Rabi model with a Kerr term: which of two sectors lies lower

A doublet (σz = ±1, σ₊ = σ₋† = |↑⟩⟨↓|) couples to an untruncated oscillator a. In units of a's quantum,
H = a†a + 0.25σz + 0.25a†²a² + 0.2(a + a†)(σ₊ + σ₋).
E₁ is the lowest energy among the states that H connects to |0,↓⟩ (no quanta), and E₂ the same for |0,↑⟩. Enclose E₂ − E₁.

Bounds are rounded outwards (lower ones down, upper ones up), and pivots are rounded down. Gaps come from the printed numbers.

First sector. aσ₊ annihilates |0,↓⟩, and a†σ₊ and a†σ₋ alternately generate |0,↓⟩, |1,↑⟩, |2,↓⟩, |3,↑⟩, |4,↓⟩, …. In this chain d(n) = ⟨n|H|n⟩ and β(n) = ⟨n−1|H|n⟩², counting sites from 0.
|2j,↓⟩: d(2j) = 2j − 0.25 + 0.25(2j)(2j−1) = j² + 1.5j − 0.25, β(2j) = 0.04(2j).
|2j+1,↑⟩: d(2j+1) = (2j+1) + 0.25 + 0.25(2j+1)(2j) = j² + 2.5j + 1.25, β(2j+1) = 0.04(2j+1).
Thus d = −0.25, 1.25, 2.25, 4.75, 6.75, 10.25, 13.25, 17.75, … and β = 0, 0.04, 0.08, 0.12, 0.16, 0.2, 0.24, 0.28, ….

Second sector. aσ₋ annihilates |0,↑⟩, and a†σ₋ and a†σ₊ alternately generate |0,↑⟩, |1,↓⟩, |2,↑⟩, |3,↓⟩, |4,↑⟩, ….
|2j,↑⟩: d(2j) = 2j + 0.25 + 0.25(2j)(2j−1) = j² + 1.5j + 0.25, β(2j) = 0.04(2j).
|2j+1,↓⟩: d(2j+1) = (2j+1) − 0.25 + 0.25(2j+1)(2j) = j² + 2.5j + 0.75, β(2j+1) = 0.04(2j+1).
Thus d = 0.25, 0.75, 2.75, 4.25, 7.25, 9.75, 13.75, 17.25, … and β = 0, 0.04, 0.08, 0.12, 0.16, 0.2, 0.24, 0.28, ….

In the first sector, ψ = (20, −3) has Σψ² = 409 and Σdψ² = −100 + 11.25 = −88.75, and the links subtract 2(60√0.04) ≥ 24, so ⟨H⟩ ≤ (−88.75 − 24)/409 ≤ −0.275. For any weight q > 0, a link can lower the energy by at most qψ(n)² + (β/q)ψ(n−1)², by a completed square. So H ≥ diag R, with R(n) = d(n) − q(n) − β(n+1)/q(n+1) and q(0) = 0. In the second sector, q(2j) = 1.25(2j) and q(2j+1) = 1.25(2j+1) give
R(2j) = j² + 1.5j + 0.25 − 1.25(2j) − 0.032 = j² − j + 0.218,
R(2j+1) = j² + 2.5j + 0.75 − 1.25(2j+1) − 0.032 = j² − 0.532.
Beyond site 3, R(n) ≥ R(4) = 2.218 ≥ x = 0.175, so there the pivots of H − x, eliminated inwards by p(n) = d(n) − x − β(n+1)/p(n+1), are at least q(n). From q(4) = 5, rounding down:
p(3): 4.075 − 0.16/5 → 4.043
p(2): 2.575 − 0.12/4.043 → 2.545
p(1): 0.575 − 0.08/2.545 → 0.543
p(0): 0.075 − 0.04/0.543 → 0.001
All are positive, so E₂ ≥ 0.175 > −0.275 ≥ E₁.

Conversely, for E₂, ψ = (20, −7, 1) has Σψ² = 450 and Σdψ² = 100 + 36.75 + 2.75 = 139.5, and the links subtract 2(140√0.04 + 7√0.08) ≥ 59.95, so ⟨H⟩ ≤ (139.5 − 59.95)/450 ≤ 0.177. For E₁, q(2j) = 2j and q(2j+1) = 2j+1 give
R(2j) = j² + 1.5j − 0.25 − 2j − 0.04 = j² − 0.5j − 0.29,
R(2j+1) = j² + 2.5j + 1.25 − (2j+1) − 0.04 = j² + 0.5j + 0.21.
Beyond site 3, R(n) ≥ R(4) = 2.71 ≥ x = −0.278, and from q(4) = 4:
p(3): 5.028 − 0.16/4 → 4.988
p(2): 2.528 − 0.12/4.988 → 2.503
p(1): 1.528 − 0.08/2.503 → 1.496
p(0): 0.028 − 0.04/1.496 → 0.001
Hence 0.45 ≤ E₂ − E₁ ≤ 0.177 + 0.278 = 0.455.

With more digits, and the two gaps' sum relative to the splitting of about 0.453:
last site kept | E₁ | E₂ | both gaps/splitting | decided | time
1 | [−0.27691, −0.27620] | [0.1761, 0.1799] | 0.010 | yes | 8 ms
2 | [−0.2767632, −0.2767541] | [0.176238, 0.176286] | 1.3e-4 | yes | 6 ms
3 | [−0.276759540, −0.276759496] | [0.17624179, 0.17624214] | 8.7e-7 | yes | 6 ms
So 0.45300128 ≤ E₂ − E₁ ≤ 0.45300168 from the last row, against 0.5 without the coupling. The last row's upper states have ⟨a†a⟩ ≈ 0.0180 and ⟨σz⟩ ≈ −0.965, against ⟨a†a⟩ ≈ 0.123 and ⟨σz⟩ ≈ 0.761 (uncertified).

With the couplings scaled by λ:
λ | E₂ − E₁
0.25 | [0.496, 0.497]
0.5 | [0.487, 0.488]
0.75 | [0.472, 0.473]
1 | [0.453, 0.454]
1.25 | [0.430, 0.431]
1.5 | [0.406, 0.407]
2 | [0.354, 0.355]